Certified correlations of the spin-(½, ½, 1) Heisenberg triangular tube

Each cell n ∈ ℤ has spins aₙ, bₙ and cₙ of lengths ½, ½ and 1 (ħ = 1), and

H = Σₙ [aₙ·aₙ₊₁ + bₙ·bₙ₊₁ + cₙ·cₙ₊₁ − 0.25 (aₙ·bₙ + bₙ·cₙ + aₙ·cₙ)].

Bound the mean of O = bₙ·cₙ, averaged over n, in every ground state, and then other correlations.

Bounds, including those on probabilities, are rounded outwards (lower ones down, upper ones up). Widths and probabilities come from the printed bounds.

The spectrum of O runs from −1 to 0.5. A matrix-product state of bond dimension χ = 48 has energy at most U = −2.4168 per cell. A ground state of H is a trial state for H + tΣₙO, so if that operator's energy is at least L(t), then t⟨O⟩ ≥ L(t) − U.

For t = 2, that operator is the sum of the translates of

K = a₂·a₃ + b₂·b₃ + 0.5 c₁·c₂ + 0.5 c₂·c₃ − 0.25 a₂·b₂ + 1.25 b₂·c₂ + 0.5 b₃·c₃ − 0.25 a₂·c₂.

The lowest sectors of K begin at −3.334 for total spin 0, −3.8684 for 1 and −2.991 for 2. So ⟨O⟩ ≥ (−3.869 + 2.4168)/2 ≥ −0.727.

Averaged over translations, any state's density matrix on the consecutive sites a₁, b₁, c₁, a₂, b₂, c₂, a₃, b₃, c₃ (written a₁…c₃) has equal marginals on its first and last six spins. Minimizing the energy over all such matrices, at round values of t picked with hindsight from the optimization below, gives:

t | L(t) | ⟨O⟩
−10 | −7.379 | ≤ 0.497
−5 | −4.894 | ≤ 0.496
−2 | −3.429 | ≤ 0.507
0.2 | −2.5451 | ≥ −0.642
0.5 | −2.568 | ≥ −0.303
1 | −2.819 | ≥ −0.403

With t optimized for each side, and shown rounded, the interval closes as follows. Each row rests on separate certificates, which are not printed. At infinite t, H drops out, which leaves a bound on O alone, such as an end of its spectrum. Widths are fractions of the operator's spectral range.

best cluster tried of each length, by L(0) | L(0) | best t (lower, upper) | ⟨O⟩ | width | time
a₁…c₂ | −3.538 | 3.116, −∞ | −0.915 to 0.5 | 94% | 0.2 s
c₁…c₃ | −3.045 | 1.55, −∞ | −0.693 to 0.5 | 80% | 0.3 s
b₁…c₃ | −2.810 | 1.035, −∞ | −0.645 to 0.5 | 76% | 0.5 s
a₁…c₃ | −2.582 | 0.516, −5.7 | −0.301 to 0.496 | 53% | 1 s

Without any U, a₁…c₃ allows −1 to 0.5; with U = −1.812 (χ = 1), −0.875 to 0.5; with U = −2.101 (χ = 2), −0.708 to 0.5; with U = −2.264 (χ = 4), −0.545 to 0.5; with U = −2.375 (χ = 8), −0.378 to 0.5.

The same method bounds other means. The last two columns, from the density matrix that gives L(0) and from the trial state, are uncertified.

operator | spectral range | proved on a₁…c₃ | width | at L(0) | trial state
aₙ·aₙ₊₁ | 1 | −0.501 to −0.308 | 19% | −0.478 | −0.422
cₙ·cₙ₊₁ | 3 | −1.501 to −1.292 | 7.0% | −1.472 | −1.367
aₙ·bₙ | 1 | −0.233 to 0.25 | 48% | 0.114 | 0.161
bₙ·cₙ | 1.5 | −0.301 to 0.496 | 53% | 0.249 | 0.331
cₙ·aₙ₊₁ | 1.5 | −0.700 to 0.287 | 66% | −0.259 | −0.340
bₙ·aₙ₊₁ | 1 | −0.434 to 0.196 | 63% | −0.117 | −0.168
bₙ·cₙ₊₁ | 1.5 | −0.700 to 0.287 | 66% | −0.259 | −0.340
cₙ·aₙ₊₂ | 1.5 | −0.510 to 0.5 | 67% | 0.254 | 0.302
bₙ·aₙ₊₂ | 1 | −0.423 to 0.25 | 67% | 0.117 | 0.147

These averages over n have consequences. The spins aₙ and aₙ₊₁ are entangled for at least some n, as −0.308 < −0.25, the limit for separable states, and form a singlet with mean probability 55.8 to 75.1%. The spins cₙ and cₙ₊₁ are entangled for at least some n, as −1.292 < −1. The spins bₙ and cₙ add up to ½ with mean probability 0.2 to 53.4%. The signs of ⟨aₙ·bₙ⟩, ⟨bₙ·cₙ⟩, ⟨cₙ·aₙ₊₁⟩, ⟨bₙ·aₙ₊₁⟩, ⟨bₙ·cₙ₊₁⟩, ⟨cₙ·aₙ₊₂⟩ and ⟨bₙ·aₙ₊₂⟩ stay open.